Is there a gap in a qubit chain with the moves 0001 ↔ 1111 and 0010 ↔ 1000?

Each site of an infinite chain has the states |0⟩, |1⟩, and H = Σhᵢ, where hᵢ acts on 4 consecutive sites as P₁ + P₂ + P₃, with orthogonal projectors on
P₁: 2|0001⟩ − |1111⟩
P₂: |0010⟩ − 2|1000⟩
P₃: the span of |1100⟩, |1110⟩
Bound Δ, the infimum of the positive spectrum over all finite defects and domain walls between zero-energy states.

All bounds are rounded outwards (lower ones down, upper ones up). The percentage width comes from the printed bounds, as does the percentage after “at least”, which is rounded down.

Up to period 3, the repeating patterns on which no term acts are 0, 01 and 011.

Upper bounds. H maps a finite defect in such patterns only to other shapes and positions of it, and any positive level among these is at least Δ (z is the Bloch phase per step, tried at ±1). A search of hundreds of defects for low levels gave these examples:
- …0101 1 1010… cannot move. On it H = 1.
- …011011 11 110110…, …101101 00 011011…, …110110 00 101101…, …110110 0001 110110…, …101101 0010 101101… and …101101 001001 110110… form a closed class, which travels in steps of 3. On it 5H = [[8,−2,−2,−2,0,0], [−2,8,−2z,0,0,0], [−2,−2z⁻¹,14,0,−2,0], [−2,0,0,18,0,−2], [0,0,−2,0,1,0], [0,0,0,−2,0,6]]. At z = 1 the lowest level is at most 0.1323.
- …1010 0101… reaches more than 1000 shapes. Keeping 3, 10, 40, 200, 1000 of them, always adding the narrowest neighbour (widths up to 4, 6, 10, 15, 21), and minimizing ⟨H²⟩/⟨H⟩, which ignores zero modes, gives Δ ≤ 0.168, 0.1365, 0.13106, 0.13106, 0.13106.

On 5 sites, h₁+h₂ splits the strings on which it acts into connected classes:
00001 01111 (and 1 more with this spectrum): [[4,−2], [−2,1]]/5, eigenvalues 0, 1
00010 01000 11110: [[5,−2,−2], [−2,4,0], [−2,0,6]]/5, eigenvalues 2/5, 1, 8/5
00011 00101 10001 11111: [[4,0,0,−2], [0,1,−2,0], [0,−2,8,−2], [−2,0,−2,2]]/5, characteristic polynomial x(x − 1)(25x² − 50x + 8), eigenvalues 0, (5 − √17)/5, 1, (5 + √17)/5
01100 (and 3 more with this spectrum): 1
10010 11000: [[1,−2], [−2,9]]/5, characteristic polynomial 5x² − 10x + 1, eigenvalues (5 − 2√5)/5, (5 + 2√5)/5
11100: 2

On 7 sites, h₁+h₂+h₃+h₄ has these lowest classes:
the 9 strings connected to 0000001: eigenvalues 0.0556, 0.127, 0.279, 0.686, …
0000011 0000101 0010001 0011111 0111101 1000001 1001111: [[4,0,0,−2,0,0,0], [0,5,−2,0,−2,0,0], [0,−2,9,−2,0,−2,0], [−2,0,−2,2,0,0,0], [0,−2,0,0,6,0,0], [0,0,−2,0,0,8,−2], [0,0,0,0,0,−2,1]]/5, eigenvalues 0.0528, 0.104, 0.603, 1, …
0001001 0100001 0101111 1111001: [[5,−2,0,−2], [−2,8,−2,0], [0,−2,1,0], [−2,0,0,11]]/5, characteristic polynomial 125x⁴ − 625x³ + 975x² − 475x + 32, eigenvalues 0.0798, 0.750, 1.83, 2.34
0001101 0010011 0010101 1000011 1000101 1010001 1011111 1111101: [[4,0,0,0,0,0,0,−2], [0,1,0,−2,0,0,0,0], [0,0,1,0,−2,0,0,0], [0,−2,0,8,0,0,−2,0], [0,0,−2,0,9,−2,0,−2], [0,0,0,0,−2,8,−2,0], [0,0,0,−2,0,−2,2,0], [−2,0,0,0,−2,0,0,7]]/5, eigenvalues 0.0290, 0.0904, 0.246, 0.577, …
1001001 1100001 1101111: [[1,−2,0], [−2,13,−2], [0,−2,1]]/5, characteristic polynomial (5x − 1)(5x² − 14x + 1), eigenvalues (7 − 2√11)/5, 1/5, (7 + 2√11)/5

Lower bounds. Let εₘ be the least nonzero level of m consecutive terms with open ends. Terms more than 3 apart commute, so their products are ≥ 0, and ‖h‖ ≤ 1. Squaring the block and adding its translates, as Knabe did, then gives Δ ≥ (mεₘ − 3²)/(m − 3), which no length below makes positive. More flexibly, a semidefinite program makes Σᵢⱼhᵢhⱼ/(m − |i − j|) − γΣhᵢ/m + Y⊗1 − 1⊗Y ≥ 0 on the block, where Y acts on the excited states of m − 1 terms, within each class of strings that they connect. Over all translates Y cancels and only distant products are missing, so H² ≥ γH and Δ ≥ γ.
m | largest matrix | εₘ ≥ | in the class of | unknowns in Y | γ | seconds
4 | 9 | 0.0289 | 0001101 | 91 | fails (≈ −0.24) | 0.1
5 | 20 | 0.0477 | 00011011 | 304 | 0.1299 | 0.5
6 | 47 | 0.0733 | 101001001 | 1111 | 0.13080 | 2
7 | 115 | 0.0733 | 0101001001 | 4922 | 0.13092 | 30
8 | 243 | 0.0733 | 01101001001 | – | not run | 0.2

What mattered at m = 6. Each version of that inequality is limited by a worst block state (uncertified), whose products at distance 0, 1, … add up to about the best γ, in units of its energy. With Y = 0 it has ≈0, ≈0, 46, 1, ≈0, 53% of its energy on successive terms, whereas Y forces equal shares.
version | % of its energy in the leading parts of h | products by distance | γ
Y = 0 | P₁: 53, P₃: 46, P₂: 1 | 1.000, 0.121, −0.145, −1.772, ≈0, ≈0 | none
no products beyond distance 3 | P₂: 63, P₃: 24, P₁: 13 | 1.000, −1.108, 0.233, 0.0004 | 0.1256
full | P₂: 63, P₃: 25, P₁: 12 | 1.000, −0.825, −0.237, 0.192, ≈0, 0.0002 | 0.13080

So 0.13092 ≤ Δ ≤ 0.13106, a width of 0.11% of the upper bound. The level ε₈ ≤ 0.0734, with ≈0, ≈0, ≈0, ≈0, 65.0, 17.5, ≈0, 17.5% of its energy on successive terms (averaged over its degenerate states), lies at least 43% below Δ: the ends put it inside the bulk gap.